The dipole moment μ_z of HNSi from energy bounds alone

HNSi is linear, in the order H–N–Si along z. It has N–H = 1.01 Å and N–Si = 1.56 Å. Ĥ is the Coulomb Hamiltonian of 10 electrons (12 more are frozen) in 9 orbitals: 5σ² 6σ² 7σ² 2π⁴ of Hartree–Fock (RHF) in cc-pVDZ, and the 4 virtual combinations closest to the STO-3G space. Its rounded integrals define a finite-basis problem, not the continuum one. Energies are in mEh, with totals counted from E(RHF) = −343.935 Eh. The Fock levels are 5σ −1073 (68% on N), 6σ −697 (54% on N), 7σ −416 (88% on Si), 2π −394 (77% on N), 3π 215 (77% on Si), 8σ 472 (41% on Si) and 9σ 761 (38% on N). Percentages are uncertified weights of orbitals on atoms and, below, of vectors in excitations i → a of the RHF determinant (only the largest are listed).

ψ is the lowest of 1436 ¹A₁ states (in C₂v), and A is the dipole moment μ_z, Σqz over all charges q, about the centre of nuclear charge (in D). Operators are projected on these states. Enclose ⟨A⟩ in ψ from the concavity of the lowest energy of Ĥ + λA, using a sharp floor under the second level and these trial states, found anew at each λ in fixed orbitals: configuration interaction with at most a given number of unpaired electrons, the seniority. Bounds are rounded outwards. Widths are taken from the printed bounds; other table entries, intermediate steps and diagnostics use unrounded values.

As exceptions, the worked example's bounds on ⟨A⟩, its δ, each λ* and ratios quoted in the text come from the printed numbers. The Ritz bound U is rounded up, and Temple's L down.

Shell by shell, RHF gives −20.350 (frozen electrons) + 2×4.395 (5σ) + 2×4.353 (6σ) − 2×4.603 (7σ) + 4×3.098 (2π) ≈ 0.33. A's spectrum lies between A₋ = −40.4 and A₊ = 35.4. With ψ as a trial state, the lowest ¹A₁ level of Ĥ + λ(A − 0.3) obeys E₀(λ) ≤ E₀(0) + λ(⟨A⟩ − 0.3). So ⟨A⟩ is enclosed by a Ritz bound U ≥ E₀(0) and Temple's L = E − σ²/(β − E) ≤ E₀(±λ), where E and σ are a trial state's mean energy and spread. β is the second level (at λ = 0, 90% 2π → 3π) rounded down, and is proved by an untimed Cholesky factorization after lifting the lowest state. λ is in mEh per D.

Seniority 2 (546 functions) has U = −51.3. At λ = 50, L = −247.04 − 321.43²/(−69 + 247.04) ≈ −827.4, so ⟨A⟩ ≥ 0.3 + (−827.4 + 51.3)/50 ≈ −16. At λ = −50, L = −219.90 − 265.05²/(49 + 219.90) ≈ −481.2, so ⟨A⟩ ≤ 0.3 + (−51.3 + 481.2)/50 ≈ 9.
λ | E | σ | β | L | ⟨A⟩
−100 | −773.6 | 346 | −601 | −1468.7 | ≤ 15
−50 | −219.9 | 265 | 49 | −481.2 | ≤ 9
−20 | −78.5 | 270 | 196 | −343.6 | ≤ 15
−10 | −57.2 | 283 | 190 | −381.8 | ≤ 34
0 | −51.4 | 295 | 174 | −437.2 | –
10 | −62.2 | 301 | 147 | −496.3 | ≥ −45
20 | −89.4 | 303 | 110 | −550.6 | ≥ −25
50 | −247.0 | 321 | −69 | −827.4 | ≥ −16
100 | −648.0 | 502 | −646 | −126113.3 | ≥ −1261

Summed over excited states, the uncertified curvature −E₀″(0) is χ = 2×2.82²/431 (72% 2π → 3π) + 2×4.09²/584 (60% 7σ → 8σ) + 2×3.16²/765 (31% 7σ 2π → 3π 8σ) + 2×1.57²/851 (44% 6σ → 8σ) + … ≈ 0.140. If the uncertainty δ = U − L(0) = 385.9 and χ stayed constant, ±λ would give a width of 2δ/λ + χλ, which is least, 21, at λ* = √(771.8/0.140) ≈ 74. Of the actual 25, rounding aside, about 62% comes from the errors of L, 30% from curvature and the rest from the error of U.

For each trial space, trying round λ in a range set by λ*, the excitation gap and A's spread, and with the width in units of 0.635, the distance from RHF's 0.332 to the uncertified true −0.303:
trial | dimension | ms each | δ | λ* | best λ tried | lower | upper | width
RHF | 1 | <0.1 | 940 | 120 | ±20 | A₋ | A₊ | 120
seniority 0 | 126 | 2 | 460 | 81 | ±20 | −39 | 26 | 100
seniority 2 | 546 | 27 | 390 | 74 | ±50 | −16 | 9 | 39
seniority 4 | 1066 | 170 | 16 | 15 | 10, −20 | −2.5 | 2.4 | 7.7
seniority 6 | 1366 | 470 | 5.1 | 8.5 | ±10 | −1.7 | 0.9 | 4.1

From seniority 2 to seniority 6, δ shrinks 76-fold and the width 9.6-fold. Every interval contains the RHF value, 0.33, so the direction of the correlation shift is not decided. The sign of ⟨A⟩ is left open. Of the uncertified shift, −0.635, changes of occupation (chiefly 6σ −0.023, 7σ −0.031, 2π −0.098, 3π +0.120 and 8σ +0.023) supply −0.323. The other −0.312 is off-diagonal, A_pq times the density matrix, with its largest terms from 2π–3π (4×2.76×(−0.0468) ≈ −0.52) and 7σ–8σ (2×2.78×0.0377 ≈ 0.21).

Varying N–H, with new orbitals but λ kept near its best value above, seniority 6 gives:
N–H | RHF value | β − U | δ | λ | lower | upper
0.90 Å | 0.49 | 278 | 4.1 | ±10 | −1.4 | 0.8
1.01 Å | 0.33 | 278 | 5.1 | ±10 | −1.7 | 0.9
1.20 Å | 0.1 | 277 | 4.6 | ±10 | −1.8 | 0.9
1.40 Å | −0.06 | 275 | 4.5 | ±5 | −1.9 | 1.1
1.60 Å | −0.11 | 257 | 5.5 | ±5 | −1.8 | 1.9